Error bounds on the N4–C6 spin correlation in 1,2,4,5-tetrazine

1,2,4,5-Tetrazine, C₂H₂N₄, is the planar ring N–N–CH–N–N–CH, numbered 1 to 6 in that order. The ring atoms lie on a circle in the yz plane, with z pointing from its centre to the middle of N1–N2 and numbers increasing from +z towards +y, and outside bonds are radial. Its bonds, and their symmetric copies, are N1–N2 = 1.31, N2–C3 = 1.33 and C–H = 1.09 Å. Ĥ is the Coulomb Hamiltonian of 6 π electrons (36 more are frozen) in 6 orbitals: π₁² π₂² π₃² of Hartree–Fock (RHF) in cc-pVDZ, and the 3 virtual π combinations closest to the STO-3G space. Its rounded integrals define a finite-basis problem, not the continuum one. Energies are in mEh, with totals counted from E(RHF) = −294.611 Eh. The Fock levels are π₁ −645, π₂ −489, π₃ −436 (31% each on C3 and C6), π₄ 112, π₅ 164 (35% each on C3 and C6) and π₆ 373 (19% each on C3 and C6). Percentages are uncertified weights of orbitals on atoms and, below, of vectors in excitations i → a of the RHF determinant (only the largest are listed).

ψ is the lowest of 52 ¹Ag states (in D₂h), and A is the N4–C6 spin correlation, the scalar product of the π spins on the two atoms, averaged over its D₂h images. Operators are projected on these states. Atomic orbitals are the valence STO-3G functions, projected on the active orbitals and Löwdin-orthogonalized. Enclose ⟨A⟩ in ψ from the means E, a and standard deviations σ, Δ of Ĥ, A in trial states φ: configuration interaction truncated by excitation rank. A sharp floor under the second level may be used. Bounds are rounded outwards. Widths are taken from the printed bounds; other table entries, intermediate steps and diagnostics use unrounded values.

As an exception, ratios quoted in the text come from the printed numbers. Bounds on sin θ and the margin after ± are rounded up, and the worst-case cos θ down.

On the ¹Ag states, verified factorizations give A₋ = −0.5 ≤ A ≤ A₊ = 0.25. The determinant's Δ² = 0.128² is 32% π₂ π₃ → π₄ π₅, 18% π₁ π₃ → π₅ π₆ and 12% π₃² → π₆², and its σ² = 263² is 19% π₂ π₃ → π₄ π₅, 16% π₁ π₂ → π₄ π₆ and 14% π₂² → π₄². The second ¹Ag level (25% π₃ → π₆), rounded down, is β = 292. A verified Cholesky factorization of Ĥ − β plus a rank-one term proves that only ψ lies below it (this step needs the whole matrix, and is not timed below).

Write ψ = φ cos θ + χ sin θ, with χ ⊥ φ. Any admixture of levels above β adds to the spread of φ's energy, so (Temple, Eckart) tan θ ≤ σ/(β − E), which for CISD is 94.63/(292 + 82.6): at worst, sin θ = 0.2450 and cos θ = 0.9695. If B ⪰ 0 has mean b in φ, Cauchy–Schwarz gives ⟨B⟩ ≥ ⟨ψ|B|φ⟩²/b ≥ (b cos θ − Δ sin θ)²/b for a positive bracket (Weinhold). Here a = 0.0509 and Δ = 0.1412. For B = A + 0.5 the bracket is 0.5509×0.9695 − 0.1412×0.2450 = 0.4995, so ⟨A⟩ ≥ −0.5 + 0.4995²/0.5509 ≈ −0.048. For B = 0.25 − A the bracket is 0.1991×0.9695 − 0.1412×0.2450 = 0.1584, so ⟨A⟩ ≤ 0.25 − 0.1584²/0.1991 ≈ 0.124. Without Δ, the bound a ± (A₊ − A₋) sin θ = 0.0509 ± 0.184 is 2.1 times as wide.

The same steps for each trial state, with the milliseconds taken to find it, give:
φ | dimension | ms | E | σ | a | Δ | sin θ ≤ | lower | upper
RHF | 1 | <0.1 | 0.0 | 263 | −0.0001 | 0.128 | 0.669 | −0.337 | 0.210
CISD | 18 | 0.2 | −82.6 | 94.6 | 0.0509 | 0.141 | 0.245 | −0.048 | 0.124
CISDT | 34 | 0.1 | −83.9 | 87.1 | 0.0493 | 0.145 | 0.226 | −0.041 | 0.118
CISDTQ | 49 | 0.2 | −89.0 | 13.0 | 0.0574 | 0.150 | 0.0340 | 0.046 | 0.068
CISDTQ5 | 51 | 0.3 | −89.0 | 12.9 | 0.0574 | 0.150 | 0.0338 | 0.046 | 0.068

The RHF value, −0.0001, is first excluded by CISDTQ, and that proves that correlation in this space raises ⟨A⟩ by 0.046 to 0.069. ⟨A⟩ is positive, as CISDTQ is the first to prove; RHF has it wrong. The width at CISDTQ5 is 38% of 0.0576, the distance from RHF's −0.0001 to the uncertified true 0.0575.

Diagonalization (uncertified) gives E₀ = −89.08 and ⟨A⟩ = 0.05753, and locates the slack. For some of the trial states, the table compares the bound on sin θ that an exact E₀ would allow with the true value, and then shows what the error χ is made of and how much it changes ⟨A⟩:
φ | E − E₀ | Eckart's √((E − E₀)/(β − E₀)) | true sin θ | χ | cosine of χ and (A − a)φ | linear term, sin 2θ ⟨χ, Aφ⟩ | ⟨A⟩ − a
CISD | 6.5 | 0.14 | 0.074 | 65% quadruples | 0.31 | 0.0066 | 0.0066
CISDT | 5.1 | 0.12 | 0.064 | 88% quadruples | 0.43 | 0.0078 | 0.0082
CISDTQ | 0.065 | 0.014 | 0.0051 | 95% 6-fold excitations | 0.091 | 0.00014 | 0.00014
CISDTQ5 | 0.064 | 0.013 | 0.0051 | 97% 6-fold excitations | 0.088 | 0.00013 | 0.00013

At CISDT, the bound on sin θ is 3.5 times the truth: it allows for an error only 381 above E₀, while the root-mean-square excitation is 1370.

With CISDTQ5's sin θ ≤ 0.0338, the same quantity at some other places (* averaged over equivalent places) is bounded too:
place | range | RHF | a | Δ | lower | upper
N1–N2* | [−0.75, 0.25] | −0.166 | −0.255 | 0.259 | −0.273 | −0.237
N2–C3* | [−0.5, 0.25] | −0.166 | −0.254 | 0.182 | −0.267 | −0.241
N1–N4* | [−0.75, 0.25] | −0.042 | −0.103 | 0.248 | −0.120 | −0.085
N1–N5* | [−0.75, 0.25] | −0.001 | 0.058 | 0.189 | 0.044 | 0.071
C3–C6 | [−0.75, 0.25] | −0.041 | −0.088 | 0.338 | −0.111 | −0.064

This proves the order {N1–N2, N2–C3} < {N1–N4, C3–C6} < {N1–N5, N4–C6}.